(A + E)⊗e pseudo-Jahn–Teller model with a state-dependent frequency and anharmonicity: bounds on ⟨σz⟩

A level |s⟩ (σz = −1) and two degenerate levels |i⟩ (σz = +1) are mixed by two degenerate vibrations aᵢ. Their number of quanta, N = Σaᵢ†aᵢ, has no cut-off, and in units of one quantum
H = N + 0.1σz + 0.1σzN + 0.2N(N − 1) + 0.8Σᵢ(|s⟩⟨i| + |i⟩⟨s|)(aᵢ + aᵢ†).
Enclose ⟨σz⟩ in the lowest of the states that H connects to |s⟩ with no quanta.

Bounds are rounded outwards (lower ones down, upper ones up), and pivots are rounded down. Widths come from the printed numbers.

Rotations and reflections leave one state for each N: (Σaᵢ†²)ʲ on the starting state for N = 2j, and Σaᵢ†|i⟩⟨s| on that for N = 2j+1. Raising an |s⟩ state gives Σaᵢaᵢ† = N + 2 as the squared norm, and lowering it gives N. In this chain d(n) = ⟨n|H|n⟩ and β(n) = ⟨n−1|H|n⟩², counting sites from 0.
d(2j) = 2j − 0.1 − 0.1(2j) + 0.2(2j)(2j−1) = 0.8j² + 1.4j − 0.1, β(2j) = 0.64(2j).
d(2j+1) = (2j+1) + 0.1 + 0.1(2j+1) + 0.2(2j+1)(2j) = 0.8j² + 2.6j + 1.2, β(2j+1) = 0.64(2j+2).
Thus d = −0.1, 1.2, 2.1, 4.6, 5.9, 9.6, 11.3, 16.2, … and β = 0, 1.28, 1.28, 2.56, 2.56, 3.84, 3.84, 5.12, ….

The lowest state is a trial state for H + εσz, whose lowest level therefore obeys E(ε) ≤ E(0) + ε⟨σz⟩. So E(0) is needed from above, and E(±ε) from below. The state ψ = (100, −71, 32, −10, 2) has Σψ² = 16169 and Σdψ² = −1000 + 6049.2 + 2150.4 + 460 + 23.6 = 7683.2, and the links subtract 2(7100√1.28 + 2272√1.28 + 320√2.56 + 20√2.56) ≥ 22294.4, so ⟨H⟩ ≤ (7683.2 − 22294.4)/16169 ≤ −0.9036. Its own value of σz, (−10000 + 5041 − 1024 + 100 − 4)/16169 ≈ −0.364, is no bound.

For ε = 0.05, d(2j) = 0.8j² + 1.4j − 0.15 and d(2j+1) = 0.8j² + 2.6j + 1.25. For any weight q > 0, a link can lower the energy by at most qψ(n)² + (β/q)ψ(n−1)², by a completed square. So H ≥ diag R, with R(n) = d(n) − q(n) − β(n+1)/q(n+1) and q(0) = 0. The weights q(2j) = 2j and q(2j+1) = 2j+2 give
R(2j) = 0.8j² + 1.4j − 0.15 − 2j − 0.64 = 0.8j² − 0.6j − 0.79,
R(2j+1) = 0.8j² + 2.6j + 1.25 − (2j+2) − 0.64 = 0.8j² + 0.6j − 1.39.
Beyond site 4, R(n) ≥ R(5) = 3.01 ≥ x = −0.9231, so there the pivots of H − x, eliminated inwards by p(n) = d(n) − x − β(n+1)/p(n+1), are at least q(n). From q(5) = 6, rounding down:
p(4): 6.7731 − 3.84/6 → 6.1331
p(3): 5.5731 − 2.56/6.1331 → 5.1556
p(2): 2.9731 − 2.56/5.1556 → 2.4765
p(1): 2.1731 − 1.28/2.4765 → 1.6562
p(0): 0.7731 − 1.28/1.6562 → 0.0002
All are positive, so E(0.05) ≥ −0.9231.

For ε = −0.05, d(2j) = 0.8j² + 1.4j − 0.05 and d(2j+1) = 0.8j² + 2.6j + 1.15. The same q gives R(2j) = 0.8j² − 0.6j − 0.69 and R(2j+1) = 0.8j² + 0.6j − 1.49. Beyond site 4, R(n) ≥ R(5) = 2.91 ≥ x = −0.8867, and from q(5) = 6:
p(4): 6.8367 − 3.84/6 → 6.1967
p(3): 5.4367 − 2.56/6.1967 → 5.0235
p(2): 3.0367 − 2.56/5.0235 → 2.527
p(1): 2.0367 − 1.28/2.527 → 1.5301
p(0): 0.8367 − 1.28/1.5301 → 0.0001
So E(−0.05) ≥ −0.8867.

Hence ⟨σz⟩ ≥ (−0.9231 + 0.9036)/0.05 = −0.39 and ⟨σz⟩ ≤ (−0.9036 + 0.8867)/0.05 = −0.338. With more digits in the energies:
last site kept | ε | lower | upper | width/range of σz
2 | ±0.1 | −0.76 | 0.03 | 0.40
2 | ±0.01 | −3.99 | 3.26 | 3.6
2 | ±0.001 | −36.6 | 35.8 | 36
4 | ±0.1 | −0.398 | −0.328 | 0.035
4 | ±0.01 | −0.392 | −0.336 | 0.028
4 | ±0.001 | −0.61 | −0.11 | 0.25
8 | ±0.1 | −0.395 | −0.331 | 0.032
8 | ±0.01 | −0.3670 | −0.3605 | 0.0033
8 | ±0.001 | −0.36408 | −0.36343 | 3.3e-4

The curvature −E″(0) ≈ 0.64 adds about 0.64|ε| to the width at small ε, while errors in the energies are divided by |ε|. From the row with last site 8 and ε = ±0.001, −0.36408 ≤ ⟨σz⟩ ≤ −0.36343.